Free energy of the spin-½ Kitaev–Heisenberg model on the martini lattice at T = 8

The infinite martini lattice has sites A, B, C and D in each cell (x,y). With a bare letter meaning cell 0, the bonds of type 1 are the translates of A–B and C–D; those of type 2 are the translates of A–C and B–D(−1,0); those of type 3 are the translates of A–D(0,−1) and B–C. Each site has Pauli matrices X, Y, Z, and H is the sum of 5 XᵢXⱼ + YᵢYⱼ + ZᵢZⱼ over bonds of type 1, XᵢXⱼ + 5 YᵢYⱼ + ZᵢZⱼ over bonds of type 2 and XᵢXⱼ + YᵢYⱼ + 5 ZᵢZⱼ over bonds of type 3. Bound f = −T ln tr e^(−H/T) per site.

Bounds are rounded outwards (lower ones down, upper ones up). Gaps and their scale Δ come from the printed numbers, and Δ is rounded up.

Cover the lattice with copies of a tile of N sites. The product of their Gibbs states gives Nf ≤ −T ln tr e^(−H_tile/T) + ⟨cut bonds⟩ (Gibbs–Bogoliubov). For a lower bound, put bonds related by H's symmetries in one class, and divide each coupling in the tile by the share of its class that the tiles keep. H is then the mean of that tiling's symmetric images, and as f is concave in H, Nf is at least the scaled tile's free energy.

The tile 1 = A, 2 = B, 3 = C, 4 = D has these levels.
even number of ↓: the characteristic polynomial has the factor E⁴ − 116E² + 2752, and the levels are −1 − √201, −10, −9.096, −5.767, 5.767, 9.096, 12, −1 + √201
odd number of ↓: the characteristic polynomial has the factor E⁴ − 116E² + 2752, and the levels are −1 − 3√17, 1 − 3√17, −9.096, −5.767, 5.767, 9.096, −1 + 3√17, 1 + 3√17
With them unrounded, the trace is e^(1.90) + e^(1.67) + e^(1.42) + e^(5/4) + 2e^(1.14) + … ≈ 32.425, and the cut bonds average zero, so f ≤ −6.9578. Scaling 3–4 by 3 makes the trace e^(3.58) + e^(3.21) + 2e^(2.29) + e^(2.10) + e^(1.78) + … ≈ 100.043, so f ≥ −9.2113.

These are the bounds from the most compact tiles found, with times that leave out that search.
N | bonds kept | f ≥ | f ≤ | time
4 | 4 of 6 | −9.2113 | −6.9578 | 0.01 s
8 | 9 of 12 | −8.4049 | −7.1182 | 0.04 s

Now order the sites by y, then x, then letter. Give each a shield, a few earlier sites, and let h be its bonds to earlier sites. By strong subadditivity, f is at least the mean over sites of ⟨h⟩ − T[S(site and shield) − S(shield)]. Each term alone is at least −T ln λmax(R), where R is e^(−h/T) traced over the site.
A has the earlier neighbour D(0,−1), and R = 2.462. Its shield then grows by D(−1,0), D(1,−1), D(2,−1), D(3,−1).
B has the earlier neighbours A, D(−1,0), and R has eigenvalues 2.480, 3.013 (×2), 3.346. Its shield then grows by D(1,−1), D(2,−1), D(3,−1).
C has the earlier neighbours B, A, and R has eigenvalues 2.480, 3.013 (×2), 3.346. Its shield then grows by D(1,−1), D(−1,0), D(2,−1).
D has the earlier neighbour C, and R = 2.462. Its shield then grows by D(1,−1), D(−1,0), D(2,−1), D(3,−1).
So −2 ln(2.462 × 3.346 × 3.346 × 2.462) gives f ≥ −8.44. The Markov entropy decomposition instead minimizes that mean over density matrices that agree wherever their images under H's symmetries overlap, with shields grown to k sites. Its gap to the best tiling's f ≤ −7.1182 is given relative to Δ = 2.24, the most that the best lower bound lets f lie below −T ln 2.
k | unknown averages | f ≥ | gap/Δ | time
1 | 7 | −7.8424 | 32% | 0.1 s
2 | 12 | −7.8248 | 32% | 0.1 s
3 | 69 | −7.8238 | 32% | 0.2 s
4 | 336 | −7.7754 | 29% | 0.6 s
5 | 1683 | −7.7754 | 29% | 9 s

These are some uncertified averages in the density matrices that attain those bounds, with a dash where none of them holds the sites.
average | k = 1 | k = 2 | k = 5
⟨XX⟩ on A, B | −0.439 | −0.440 | −0.417
⟨YY⟩ on A, B | −0.097 | −0.091 | −0.087
⟨XX⟩ on C, D | −0.548 | −0.549 | −0.528
⟨YY⟩ on C, D | −0.204 | −0.188 | −0.182
⟨XX⟩ on A, D(−1,0) | 0.190 | 0.062 | 0.060
⟨XX⟩ on D(0,−1), D(−1,0) | – | −0.050 | −0.008
⟨XX⟩ on C, D(1,−1) | – | 0.089 | 0.004

For comparison, the high-temperature series −T ln 2 − (81/4)T⁻¹ − (15/4)T⁻² + (3441/8)T⁻³ is no bound. It is set beside the bounds on f here.
T | k = 3 ≥ | tiles ≤ | series
32 | −22.812 | −22.649 | −22.804
16 | −12.325 | −11.990 | −12.266
8 | −7.824 | −7.118 | −7.295
4 | −6.459 | −5.091 | −1.349
2 | −6.260 | −4.308 | 41.317